Ground state of 11 particles with the inverse-cube repulsion 1/r³ in a 3D harmonic trap

11 identical classical particles move in 3 dimensions, each with the energy U = ρ²/2 at distance ρ from the centre. Each of the 55 pairs adds v = 1/r³, with r the straight-line distance. Enclose the lowest energy E₀ over all configurations.

Bounds are rounded outwards (lower ones down, upper ones up). Gaps come from the printed bounds, and shares of the gap are rounded so that they add up.

The tangent in r² at r = 2.02 gives v ≥ 0.3033 − 0.0446r² (rounded outwards). As Σ_pairs r² ≤ 11 Σρ², each particle is left with U − 0.4906ρ² ≥ 0, and E₀ ≥ 16.68.

The best of 600 numerical descents (point group D4d), with its particles grouped by ρ, and with distances and energies from the unrounded positions:
particles | ρ | nearest r | ΣU | Σv within
1 | 0 | 1.547 | 0 | 0
10 | 1.55 to 1.57 | 1.55 to 1.57 | 12.0468 | 5.3564
Pairs between rows add 2.6749. The total, verified and rounded up, gives E₀ ≤ 20.079.

Let K(x, x′) = Σ_m K_m(ρ, ρ′) P_m(cos γ), with Legendre polynomials of the angle γ at the centre. If each K_m is a positive semidefinite form in a few functions of ρ, then Σ_ij K, with i = j included, is a sum of squares. Subtracting it and sharing the one-body terms among the pairs gives E₀ ≥ 55 min [v − 2K(x, x′) + W(x) + W(x′)] with W = [U − K(x, x)]/10. With functions adapted to the trial configuration above, a semidefinite program picks K at sampled positions, and the minimum is then bounded rigorously on small cells, and far out by the growth of U. Its dual, the relaxed optimum, is a pair distribution that no configuration need have. The table gives its (uncertified) particle count and mean ρ in zones cut midway between the rows above, omitting zones with under 0.01 and merging neighbours whose means nearly coincide. Gaps are relative to 11a|v′(a)| = 8.86, with a = 1.55 the median nearest distance.
functions for m = 0, 1, … | relaxed optimum | lower bound | gap | seconds
3 1 1 | 0.68 at 0.2, 10.32 at 1.39 | 17.90 | 25% | 4.5
3 2 1 1 | 11 at 1.39 | 19.248 | 9.4% | 4.4
4 2 2 1 1 1 | 0.25 at 0.16, 10.75 at 1.48 | 19.819 | 2.9% | 4.8
5 3 3 2 2 1 1 | 0.43 at ≈0, 10.57 at 1.51 | 19.992 | 0.98% | 6.5
5 4 3 3 2 2 2 1 1 0 1 | 0.47 at ≈0, 10.53 at 1.51 | 20.001 | 0.88% | 6.9

A harmonic costs nothing on a thin shell where its own sum vanishes. On the trial's largest row, the unrounded angles give Σ_ij P_m(cos γ) = 0, 0.04, 0, 0.47, 25.68, 20.6, 1.84, 5.02, 3.87, 19.03 for m = 1 to 10. Of the best kernel's gap of 0.078 (with shares from unrounded values), 15% is the trial's Σ_ij K, led by m = 4 (8%) and m = 7 (3%). Passing from sampled positions to whole cells loses 2%, and the rest is pairs above the minimum.

The number n of particles with ρ < 0.75 is 1 in the trial and 0.47 in the best kernel's relaxed optimum. Once n is fixed, pairs with two, one or no particles there can have separate minima. For n = 1 a new kernel gives 10 × 0.376742 + 45 × 0.361088 ≥ 20.016. One more kernel is made for n = 0 and one for n = 2 to 11 together (19 s in all), and each n takes the best bound from any kernel, the earlier ones included:
n | E, at least
0 | 20.012
1 | 20.016
2 | 20.391
3 | 20.785
4 to 11 | 21.167
Bounds above 20.079 rule out all but n = 0 and 1 for a ground state. In all, 20.012 ≤ E₀ ≤ 20.079, a gap of 0.76% against the tangent's 38%.